A sum of squares for a multi-spin Ising model in a transverse field on a tetrahedron

Each site has a spin ½ with Pauli matrices X, Y, Z, and a string is a product of these. Enclose the lowest eigenvalue E₀ of
  (a) H = 3Z₁Z₂Z₃ + 3Z₁Z₂Z₄ + 3Z₁Z₃Z₄ + 3Z₂Z₃Z₄ − 2X₁ − 2X₂ − 2X₃ − 2X₄
  (b) H = −3Z₁Z₂Z₃ − 3Z₁Z₂Z₄ − 3Z₁Z₃Z₄ − 3Z₂Z₃Z₄ − 4X₁ − X₂ − 4X₃ − 4X₄

Bounds are rounded outwards (lower ones down, upper ones up). Unless stated otherwise, percentages come from the rounded numbers as printed.

(a) Giving each term its own lowest eigenvalue, E₀ ≥ −20. The aim is to write the energy as a constant plus squares A†A, whose means cannot be negative. H is unchanged by the site permutations (1 2 3 4) and (1 2). Average the ground state over the group that these generate, and write ≃ between operators that then have equal means. Then H ≃ 12Z₁Z₂Z₃ − 8X₁. In A†A, two strings with real coefficients leave a cross term only if they commute, and a relative factor i reverses that. Take
  A₁ = 11 + 4Z₁Z₃Z₄ + 6Z₂Z₃Z₄ − 6X₄ − 2iY₁ − 2iY₂ − 2iY₃ + 2iY₄ + iZ₁Z₂Y₃ + iY₁Z₂Z₄ − iZ₂Y₃Z₄ + iZ₁Z₂Y₄ − 2Z₂Z₄
    A₁†A₁ = 233 + 88Z₁Z₃Z₄ + 132Z₂Z₃Z₄ − 132X₄ − 44Z₂Z₄ + 48Z₁Z₂ − 16X₁Z₃Z₄ − 4Z₁X₃Z₄ + 28Z₁Z₃X₄ − 16Z₂X₃Z₄ + 8X₁Z₂Z₃ − 8Z₁Z₂X₃ + 32Z₂Z₃X₄ − 16Z₁Z₂Z₃ − 24X₂Z₃Z₄ − 12X₃ − 24Z₃ + 24Z₄ − 12Y₁Z₂Y₄ + 12Z₂Y₃Y₄ + 12Z₁Z₂Z₄ + 8Y₁Y₂ + 6Y₁Y₃ − 8Y₁Y₄ + 8Y₂Y₃ − 8Y₂Y₄ + 8X₂Z₄ − 6Y₃Y₄ − 8Z₂X₄ − 2Z₁Z₄ + 2X₁X₄ − 4Z₁X₄ ≃ 233 + 216Z₁Z₂Z₃ − 144X₁ + 2Z₁Z₂ − 4Z₁X₂ + 2X₁X₂
Let W = A₁†A₁, and compare it with the energy term by term:
operator | coefficient in W | in 18H
Z₁Z₂Z₃ | 216 | 216
X₁ | −144 | −144
Z₁Z₂ | 2 | 0
Z₁X₂ | −4 | 0
X₁X₂ | 2 | 0
1 | 233 | 0
So 18H ≃ W − 233 − 2Z₁Z₂ + 4Z₁X₂ − 2X₁X₂. As ⟨W⟩ ≥ 0 and no string's mean exceeds 1 in size, E₀ ≥ (−233 − 2 − 4 − 2)/18 = −241/18 ≥ −13.3889.

For an upper bound, take these blocks side by side (unnormalized, with Z = 1 on ↑):
  |↑↓⟩ + |↓↑⟩ + 7|↓↓⟩ on sites 1 and 2, with ⟨X₁⟩ = ⟨X₂⟩ = 14/51, ⟨Z₁⟩ = ⟨Z₂⟩ = −49/51, ⟨Z₁Z₂⟩ = 47/51
  |↑↓⟩ + |↓↑⟩ + 7|↓↓⟩ on sites 3 and 4, with ⟨X₃⟩ = ⟨X₄⟩ = 14/51, ⟨Z₃⟩ = ⟨Z₄⟩ = −49/51, ⟨Z₃Z₄⟩ = 47/51
A term's mean is the product of its parts' means in the blocks. This gives ⟨H⟩ = 3·(47/51)·(−49/51) + 3·(47/51)·(−49/51) + 3·(−49/51)·(47/51) + 3·(−49/51)·(47/51) − 2·(14/51) − 2·(14/51) − 2·(14/51) − 2·(14/51) ≤ −12.8212.

Hence −13.3889 ≤ E₀ ≤ −12.8212, a gap of 4.4% of the trial energy's depth below the spectrum's mean (at 0). Numerically (uncertified) E₀ ≈ −12.9776, so the lower bound has 72% of the slack.

(b) Term by term, E₀ ≥ −25. H is unchanged by the site permutations (1 3 4) and (1 3). Average the ground state over the group that these generate, and write ≃ between operators that then have equal means. Then H ≃ −9Z₁Z₂Z₃ − 3Z₁Z₃Z₄ − 12X₁ − X₂. Take
  A₁ = 12 − 5Z₁Z₂Z₃ − 2Z₁Z₃Z₄ − Z₂Z₃Z₄ − 8X₃ + 2iZ₁Y₂Z₃ + iZ₁Y₂Z₄ − 2iY₂Z₃Z₄ − Z₂Z₃
    A₁†A₁ = 248 − 120Z₁Z₂Z₃ − 48Z₁Z₃Z₄ − 24Z₂Z₃Z₄ − 192X₃ − 24Z₂Z₃ + 20Z₂Z₄ + 2Z₁Z₄ − 16X₂ − 10X₂Z₃Z₄ + 16Z₁X₂Z₄ + 10Z₁ + 4Z₁Z₂ + 4Z₁Z₂Z₄ − 2Z₁X₂Z₃ + 2Z₄ − 32Z₁Y₂Y₃ + 32Y₂Y₃Z₄ + 4Z₃Z₄ − 4Z₁X₂ − 4Z₁Z₃ − 2Z₁X₂Z₃Z₄ + 4X₂Z₄ ≃ 248 − 140Z₁Z₂Z₃ − 48Z₁Z₃Z₄ − 192X₁ + 2Z₁Z₃ − 16X₂ + 4Z₁X₂Z₃ + 12Z₁ − 2Z₁X₂Z₃Z₄
  A₂ = Z₁Y₂Z₃ − Y₂Z₃Z₄
    A₂² = 2 − 2Z₁Z₄ ≃ 2 − 2Z₁Z₃
Let W = A₁†A₁ + A₂²:
operator | in W | in 16H
Z₁Z₂Z₃ | −140 | −144
Z₁Z₃Z₄ | −48 | −48
X₁ | −192 | −192
X₂ | −16 | −16
Z₁Z₃ | 2 − 2 = 0 | 0
Z₁X₂Z₃ | 4 | 0
Z₁ | 12 | 0
Z₁X₂Z₃Z₄ | −2 | 0
1 | 248 + 2 = 250 | 0
So 16H ≃ W − 250 − 4Z₁Z₂Z₃ − 4Z₁X₂Z₃ − 12Z₁ + 2Z₁X₂Z₃Z₄. Thus E₀ ≥ (−250 − 4 − 4 − 12 − 2)/16 = −17.

For an upper bound, take these blocks side by side:
  4|↑↑⟩ + |↓↑⟩ on sites 1 and 2, with ⟨X₁⟩ = 8/17, ⟨Z₁⟩ = ⟨Z₁Z₂⟩ = 15/17, ⟨X₂⟩ = 0, ⟨Z₂⟩ = 1
  7|↑↑⟩ + 2|↑↓⟩ + 2|↓↑⟩ + |↓↓⟩ on sites 3 and 4, with ⟨X₃⟩ = ⟨X₄⟩ = 16/29, ⟨Z₃⟩ = ⟨Z₄⟩ = 24/29, ⟨Z₃Z₄⟩ = 21/29
This gives ⟨H⟩ = −3·(15/17)·(24/29) − 3·(15/17)·(24/29) − 3·(15/17)·(21/29) − 3·(21/29) − 4·(8/17) − 4·(16/29) − 4·(16/29) = −7280/493 ≤ −14.7667.

Hence −17 ≤ E₀ ≤ −14.7667, a gap of 15% of the trial energy's depth below the spectrum's mean (at 0). Numerically E₀ ≈ −15.5063, so the lower bound has 67% of the slack. Of the unrounded lower bound's slack in the ground state, in shares rounded to add up, the squares in turn hold 41%, 4%, and the leftover terms 55%.